Relaxation rate of a facilitated spin chain

In equilibrium the sites of an infinite chain independently hold 0 or 1, with probabilities 1/3 and 2/3. Site i is redrawn at rate 1 if at least one of the sets {i + 1} and {i − 1, i + 2} holds only 1's, and is frozen otherwise. Bound the generator's gap Δ.

All bounds are rounded outwards (lower ones down, upper ones up). The percentage width comes from the printed bounds, as does the percentage after “at least”, which is rounded down.

Minus the generator is H = Σhᵢ, where hᵢ = g(1 − average over site i), and the rate g depends on the context, which is written with a dot for that site. A site with 11 on its right is always mobile, so that string can spread to free any site, and only constants are invariant.

On 2 free sites (in parentheses) between fixed ones, the nonzero blocks of H are
0(00,01,10,11)10 (and 1 more with this spectrum): [[2,−2,0,0], [−1,3,0,−2], [0,0,2,−2], [0,−1,−1,2]]/3, characteristic polynomial x(x − 1)(3x² − 6x + 2), eigenvalues 0, (3 − √3)/3, 1, (3 + √3)/3
0(01,11)00 (and 1 more with this spectrum): [[2,−2], [−1,1]]/3, eigenvalues 0, 1
0(01,10,11)01 (and 1 more with this spectrum): [[2,0,−2], [0,2,−2], [−1,−1,2]]/3, eigenvalues 0, 2/3, 4/3
1(00,01,10,11)10 (and 1 more with this spectrum): [[4,−2,−2,0], [−1,3,0,−2], [−1,0,3,−2], [0,−1,−1,2]]/3, eigenvalues 0, 1 (×2), 2

On 3 free sites, the slowest blocks of H are
0(000,001,010,011,100,101,110,111)10 (and 1 more with this spectrum): [[2,−2,0,0,0,0,0,0], [−1,3,0,−2,0,0,0,0], [0,0,4,−2,0,0,−2,0], [0,−1,−1,4,0,0,0,−2], [0,0,0,0,4,−2,−2,0], [0,0,0,0,−1,3,0,−2], [0,0,−1,0,−1,0,4,−2], [0,0,0,−1,0,−1,−1,3]]/3, characteristic polynomial x(x − 1)(81x⁶ − 648x⁵ + 2043x⁴ − 3216x³ + 2622x² − 1020x + 140), eigenvalues 0, 0.286, 0.742, 1, 1.23, …
0(001,011,101,111)00: [[2,−2,0,0], [−1,3,0,−2], [0,0,2,−2], [0,−1,−1,2]]/3, characteristic polynomial x(x − 1)(3x² − 6x + 2), eigenvalues 0, (3 − √3)/3, 1, (3 + √3)/3
0(001,010,011,101,110,111)01: [[2,0,−2,0,0,0], [0,4,−2,0,−2,0], [−1,−1,4,0,0,−2], [0,0,0,2,0,−2], [0,−1,0,0,3,−2], [0,0,−1,−1,−1,3]]/3, characteristic polynomial x(3x − 2)(3x − 4)²(3x² − 8x + 3), eigenvalues 0, (4 − √7)/3, 2/3, 4/3 (×2), (4 + √7)/3

A short certificate, checked exactly, is M = 0.28{h₁,h₂} + 0.72{h₂,h₃} + {h₁,h₃} + ΣᵢΣ_P aᵢ(P) Pᵢ ≥ 0, where h = ΣP, with one projector P for each context:
context | a₁, a₂, a₃ | 1 − Σa
0·10 | 0.3, 0.24, 0.42 | 0.04
0·11 | 0.09, 0.49, 0.38 | 0.04
1·01 | 1.23, −0.46, 0.19 | 0.04
1·10 | 0.05, 0.52, 0.39 | 0.04
1·11 | −0.19, 0.8, 0.35 | 0.04
The anticommutators have total weight 1 at each distance up to 2, as in H², and farther terms commute and have products ≥ 0. So the translates of M add up to at most H² − 0.04H, and Δ ≥ 0.04.

Upper bounds. A test function Σₓe^(ikx)uₓ gives Δ ≤ f/S, its Dirichlet form over its variance, per site. Below, [w] is 1 where the string w occurs and 0 elsewhere. For u = [000000] at k = 0, f sums probability × rate × |change|² over one direction of each move that contributes: 00000(1→0)1 4/2187 × 1/3 × 1. S is the Fourier sum of the covariances at all distances, and both come from unrounded values. The best few distinct bounds from each length of string, with k the best multiple of π/2 or π/3 for each u:
u | mean | covariance at distance 0, 1, … | k | S | f | Δ ≤
[0] | 1/3 | 2/9 | 0 | 2/9 | 44/243 | 22/27
[00] | 1/9 | 8/81, 2/81 | 0 | 4/27 | 20/243 | 5/9
[10] | 2/9 | 14/81, −4/81 | π | 22/81 | 56/243 | 28/33
[000] | 1/27 | 26/729, 8/729, 2/729 | 0 | 46/729 | 4/243 | 6/23
[100] | 2/27 | 50/729, −4/729, −4/729 | π/2 | 58/729 | 16/243 | 24/29
[0000] | 1/81 | 80/6561, 26/6561, 8/6561, 2/6561 | 0 | 152/6561 | 4/729 | 9/38
[00000] | 1/243 | 242/59049, 80/59049, 26/59049, 8/59049, … | 0 | 158/19683 | 4/2187 | 18/79
[000000] | 1/729 | 0.00137, 0.000455, 80/531441, 26/531441, … | 0 | 1444/531441 | 4/6561 | 81/361
Optimizing u on 2, 3, 7, 9 sites (2, 4, 64, 256 parameters, 0.3 s) gives Δ ≤ 5/9, 0.246, 0.147, 0.135 at k = 0.

Lower bounds. Let εₘ be the least nonzero level of m consecutive terms with the worst fixed boundary. Terms more than 2 apart commute, so their products are ≥ 0, and ‖h‖ ≤ 1. Squaring the block and adding its translates, as Knabe did, then gives Δ ≥ (mεₘ − 2²)/(m − 2), which no length below makes positive. More flexibly, a semidefinite program makes Σᵢⱼhᵢhⱼ/(m − |i − j|) − γΣhᵢ/m + Y⊗1 − 1⊗Y ≥ 0 on the block, where Y acts on the excited states of m − 1 terms, within each class of strings that they connect. Over all translates Y cancels and only distant products are missing, so H² ≥ γH and Δ ≥ γ.
m | largest matrix | εₘ ≥ | that boundary | unknowns in Y | γ | seconds
3 | 8 | 0.2859 | 0…10 | 32 | 0.0793 | 0.04
4 | 16 | 0.2219 | 0…10 | 156 | 0.101 | 0.07
5 | 32 | 0.1879 | 0…10 | 684 | 0.106 | 0.3
6 | 64 | 0.1676 | 0…10 | 2860 | 0.108 | 5
7 | 128 | 0.1545 | 0…10 | – | not run | 0.07
8 | 256 | 0.1454 | 0…10 | – | not run | 0.2

What mattered at m = 5. Each version of that inequality is limited by a worst block state (uncertified), whose products at distance 0, 1, … add up to about the best γ, in units of its energy. With Y = 0 it has 9, 5, 38, 35, 13% of its energy on successive terms (averaged over degenerate states), whereas Y forces equal shares.
version | % of its energy in the leading contexts | products by distance | γ
Y = 0 | 0·11: 73, 0·10: 14, 1·01: 9, 1·11: 3, the rest: 1 | 1.000, −0.753, −0.289, 0.026, 0.001 | none
no products beyond distance 2 | 0·11: 75, 0·10: 18, 1·11: 4, 1·01: 2, the rest: 1 | 1.0000, −0.9204, 0.0127 | 0.0922
full | 0·11: 77, 0·10: 18, 1·11: 3, 1·01: 1, the rest: 1 | 1.000, −0.937, 0.039, 0.004, 0.002 | 0.106

So 0.108 ≤ Δ ≤ 0.135, a width of 20% of the upper bound. The level ε₈ exceeds Δ by at least 7.7%.